Three-index conditions on a few orbitals: BCO, (5e, 6o)

The model geometry is Cs, with these bond lengths in Å: B–C 1.59; C–O 1.15. Angle: O–C–B 157°. H is the Coulomb Hamiltonian of 5 electrons in the 6 natural orbitals of a ²A′ CASSCF/STO-3G solution, with 7 inner orbitals (7 a′) kept full. This finite model is defined by its integrals in double precision, and its lower bounds say nothing about the continuum.

Orbitals (Cs labels; main atomic weights):
1 (a″): π(C–O); O 2p 60%, C 2p 38%
2 (a′): on B; B 2s 65%, B 2p 23%
3 (a′): mixed; B 2p 42%, C 2p 36%
4 (a″): mixed π; B 2p 46%, C 2p 27%
5 (a′): in-plane π*(B–C); B 2p 67%, C 2p 25%
6 (a″): π*(B–C, C–O); B 2p 53%, C 2p 34%

The determinant Φ with occupations |221000⟩ and unpaired spins up lies at −135.3697 hartree. E is H's lowest doublet eigenvalue, in millihartree (mEh) from there, and −E will be called the correlation energy. On which orbitals must T1 and T2′ be imposed to mend the DQG lower bound?

Energy bounds are rounded outwards (lower ones down, upper ones up). The gaps and percentages that follow come from the printed numbers.

⟨H⟩ is linear in the one- and two-electron density matrices (the moments), so its minimum under conditions that every state obeys is a lower bound, here certified in interval arithmetic. The minimizing moments are called the optimum. With annihilators a, occupations n = a†a and their total N, ⟨B†B⟩ ≥ 0 for any linear combination B of monomials aa (D), a†a† (Q) or a†a (G). For aaa (T1) or a†aa (T2), the three-electron terms cancel in ⟨B†B + BB†⟩ ≥ 0. T2′ is ⟨B†B + CC†⟩ ≥ 0, where C is of type a†aa and B adds single annihilators to it. With S_z = S = 1/2, the sum rules are ⟨X(N↑ − 3)⟩ = ⟨X(N↓ − 2)⟩ = ⟨XS₊⟩ = 0 for X = 1 or a†a.

Full CI (105 ²A′ functions) gives a state Ψ with the leading weights |221000⟩ 0.852, |211010⟩ 0.039, |201020⟩ 0.021, |021200⟩ 0.020, |201101⟩ 0.017, |021101⟩ 0.016 and occupations 1.909, 1.834, 0.993, 0.111, 0.092, 0.061. Ψ proves E ≤ −95.121 and is numerically exact, so a lower bound's gap to that is its own slack. DQG gives E ≥ −108.38 in 0.5 s, a gap of 13.259 mEh, or 14% of the correlation energy.

Restricted to k orbitals, T1 and T2′ are matrices with one row for each operator, or C(2k,3) + 2k C(2k,2) + 2k rows. The DQG optimum, with (uncertified) occupations 1.896, 1.745, 0.878, 0.289, 0.111, 0.080, violates them by over 10⁻⁵ on 5 of the 15 pairs, 16 of the 20 triples and 15 of the 15 quadruples of orbitals. An eigenvalue is the least value of a condition's mean square over B with coefficients of norm 1. Each line below adds the conditions on one of the most violated sets to DQG, or on all sets of a size at once, as separate matrices.
orbitals | rows | lowest eigenvalue | E ≥ | DQG gap closed
{3,5} | 32 | −0.0049 | −108.33 | 0.4%
{1,3} | 32 | −0.0042 | −108.36 | 0.2%
{2,3,5} | 116 | −0.020 | −107.12 | 9.5%
{1,2,3} | 116 | −0.011 | −108.25 | 1.0%
{1,4,6} | 116 | −0.010 | −107.78 | 4.5%
{2,3,4,5} | 288 | −0.020 | −106.59 | 14%
{2,3,5,6} | 288 | −0.020 | −106.31 | 16%
{1,2,3,5} | 288 | −0.020 | −106.63 | 13%
{3,4,5,6} | 288 | −0.016 | −107.31 | 8.1%
all pairs | 480 | – | −108.27 | 0.8%
all triples | 2320 | – | −106.27 | 16%
all quadruples | 4320 | – | −103.56 | 36%

Now grow the best of those quadruples, 2 [on B], 3 [mixed], 5 [in-plane π*(B–C)] and 6 [π*(B–C, C–O)], by adding each time the orbital that exposes the lowest eigenvalue. The DQG optimum violates T1 on the set. For B = a₅↑a₃↑a₂↑ (braces are anticommutators), {B†, B} = n₂↑n₃↑n₅↑ + (1−n₂↑)(1−n₃↑)(1−n₅↑) = 1 − n₂↑ − n₃↑ − n₅↑ + n₂↑n₃↑ + n₂↑n₅↑ + n₃↑n₅↑ has the rounded mean 0.000 in Ψ, but −0.010 in that optimum.
The DQG optimum violates T2′ on the set. For B = a†₅↓a₅↑a₃↑, {B†, B} = n₃↑n₅↑(1−n₅↓) + (1−n₃↑)(1−n₅↑)n₅↓ = n₅↓ + n₃↑n₅↑ − n₃↑n₅↓ − n₅↑n₅↓ has the mean 0.007 in Ψ, but −0.005 in that optimum. With 288 rows on {2,3,5,6} (0.8 s), E ≥ −106.31: 16% of the DQG gap is closed.

Adding orbital 1 or 4 would expose an eigenvalue of −0.021 or −0.024, so 4 [mixed π] is next. The previous optimum violates T1 on the enlarged set. Take B₁ = a₅↑a₄↑a₂↑ and B₂ = a₅↑a₄↑a₃↑.
rounded mean of | Ψ | optimum
{B₁†, B₁} = n₂↑n₄↑n₅↑ + (1−n₂↑)(1−n₄↑)(1−n₅↑) = 1 − n₂↑ − n₄↑ − n₅↑ + n₂↑n₄↑ + n₂↑n₅↑ + n₄↑n₅↑ | 0.016 | 0.022
{B₂†, B₂} = n₃↑n₄↑n₅↑ + (1−n₃↑)(1−n₄↑)(1−n₅↑) | 0.003 | 0.001
{B₁†, B₂} = [n₄↑n₅↑ − (1−n₄↑)(1−n₅↑)]a†₂↑a₃↑ = −(1 − n₄↑ − n₅↑)a†₂↑a₃↑ | 0.005 | 0.011
In the last column the cross term's size exceeds the Cauchy–Schwarz limit √(0.022×0.001) = 0.005. For B = B₁ − 2B₂, ⟨B†B + BB†⟩ = 0.022 + 4×0.001 − 4×0.011 = −0.018, against 0.008 in Ψ.
The previous optimum violates T2′ on the enlarged set. Take B₁ = a†₄↓a₆↑a₅↑, B₂ = a†₆↓a₅↑a₄↑ and B₃ = a†₆↓a₆↑a₃↑.
rounded mean of | Ψ | optimum
{B₁†, B₁} = (1−n₄↓)n₅↑n₆↑ + n₄↓(1−n₅↑)(1−n₆↑) = n₄↓ − n₄↓n₅↑ − n₄↓n₆↑ + n₅↑n₆↑ | 0.0348 | 0.0580
{B₂†, B₂} = n₄↑n₅↑(1−n₆↓) + (1−n₄↑)(1−n₅↑)n₆↓ | 0.0126 | 0.0174
{B₃†, B₃} = n₃↑n₆↑(1−n₆↓) + (1−n₃↑)(1−n₆↑)n₆↓ | 0.0181 | 0.0157
{B₁†, B₂} = [n₅↑ + (1−n₅↑)]a†₆↑a†₆↓a₄↓a₄↑ = a†₆↑a†₆↓a₄↓a₄↑ | 0.0187 | 0.0152
{B₁†, B₃} = −[n₆↑ + (1−n₆↑)]a†₅↑a†₆↓a₄↓a₃↑ = −a†₅↑a†₆↓a₄↓a₃↑ | 0.0021 | 0.0160
{B₂†, B₃} = [(1−n₆↓) + n₆↓]a†₄↑a†₅↑a₆↑a₃↑ = a†₄↑a†₅↑a₆↑a₃↑ | −0.0010 | −0.0132
For B = B₁ − 2B₂ − 2B₃, the last column gives ⟨B†B + BB†⟩ = 0.0580 + 4×0.0174 + 4×0.0157 − 4×0.0152 − 4×0.0160 − 8×0.0132 = −0.0400, against 0.0664 in Ψ. With 580 rows on {2,3,4,5,6} (1 s), E ≥ −101.62: 51% of the DQG gap is closed.

Orbital 1 [π(C–O)] comes last. The previous optimum violates T1 on the enlarged set. Take B₁ = a₆↑a₅↑a₄↑, B₂ = a₄↑a₃↑a₁↑ and B₃ = a₆↑a₃↑a₁↑.
rounded mean of | Ψ | optimum
{B₁†, B₁} = n₄↑n₅↑n₆↑ + (1−n₄↑)(1−n₅↑)(1−n₆↑) = 1 − n₄↑ − n₅↑ − n₆↑ + n₄↑n₅↑ + n₄↑n₆↑ + n₅↑n₆↑ | 0.8588 | 0.8092
{B₂†, B₂} = n₁↑n₃↑n₄↑ + (1−n₁↑)(1−n₃↑)(1−n₄↑) | 0.0218 | 0.0251
{B₃†, B₃} = n₁↑n₃↑n₆↑ + (1−n₁↑)(1−n₃↑)(1−n₆↑) | 0.0161 | 0.0168
{B₁†, B₂} = [n₄↑ + (1−n₄↑)]a†₅↑a†₆↑a₃↑a₁↑ = a†₅↑a†₆↑a₃↑a₁↑ | 0.0049 | 0.0406
{B₁†, B₃} = [n₆↑ + (1−n₆↑)]a†₄↑a†₅↑a₃↑a₁↑ = a†₄↑a†₅↑a₃↑a₁↑ | 0.0202 | 0.0679
{B₂†, B₃} = [n₁↑n₃↑ − (1−n₁↑)(1−n₃↑)]a†₄↑a₆↑ = −(1 − n₁↑ − n₃↑)a†₄↑a₆↑ | −0.0180 | −0.0179
For B = B₁ − 5B₂ − 6B₃, the last column gives ⟨B†B + BB†⟩ = 0.8092 + 25×0.0251 + 36×0.0168 − 10×0.0406 − 12×0.0679 − 60×0.0179 = −0.2533, against 0.6120 in Ψ.
The previous optimum violates T2′ on the enlarged set. For B = a†₁↑a₂↓a₁↓, {B†, B} = (1−n₁↑)n₁↓n₂↓ + n₁↑(1−n₁↓)(1−n₂↓) = n₁↑ − n₁↑n₁↓ − n₁↑n₂↓ + n₁↓n₂↓ has the mean 0.001 in Ψ, but −0.003 in that optimum. With 1,024 rows on {1,2,3,4,5,6} (3.4 s), E ≥ −95.506: 97% of the DQG gap is closed, and 0.385 mEh (0.40% of the correlation energy) is left.

Leaving one orbital out loses part of the full gain, from DQG to T1 and T2′ on all orbitals:
orbital | occupation in Ψ | E ≥ | share of the full gain lost
1 [π(C–O)] | 1.909 | −101.62 | 47%
2 [on B] | 1.834 | −103.52 | 62%
3 [mixed] | 0.993 | −104.25 | 68%
4 [mixed π] | 0.111 | −104.94 | 73%
5 [in-plane π*(B–C)] | 0.092 | −104.04 | 66%
6 [π*(B–C, C–O)] | 0.061 | −104.96 | 73%

So 5 of the 6 orbitals, with 57% of the rows, bring 53% of what all 6 gain.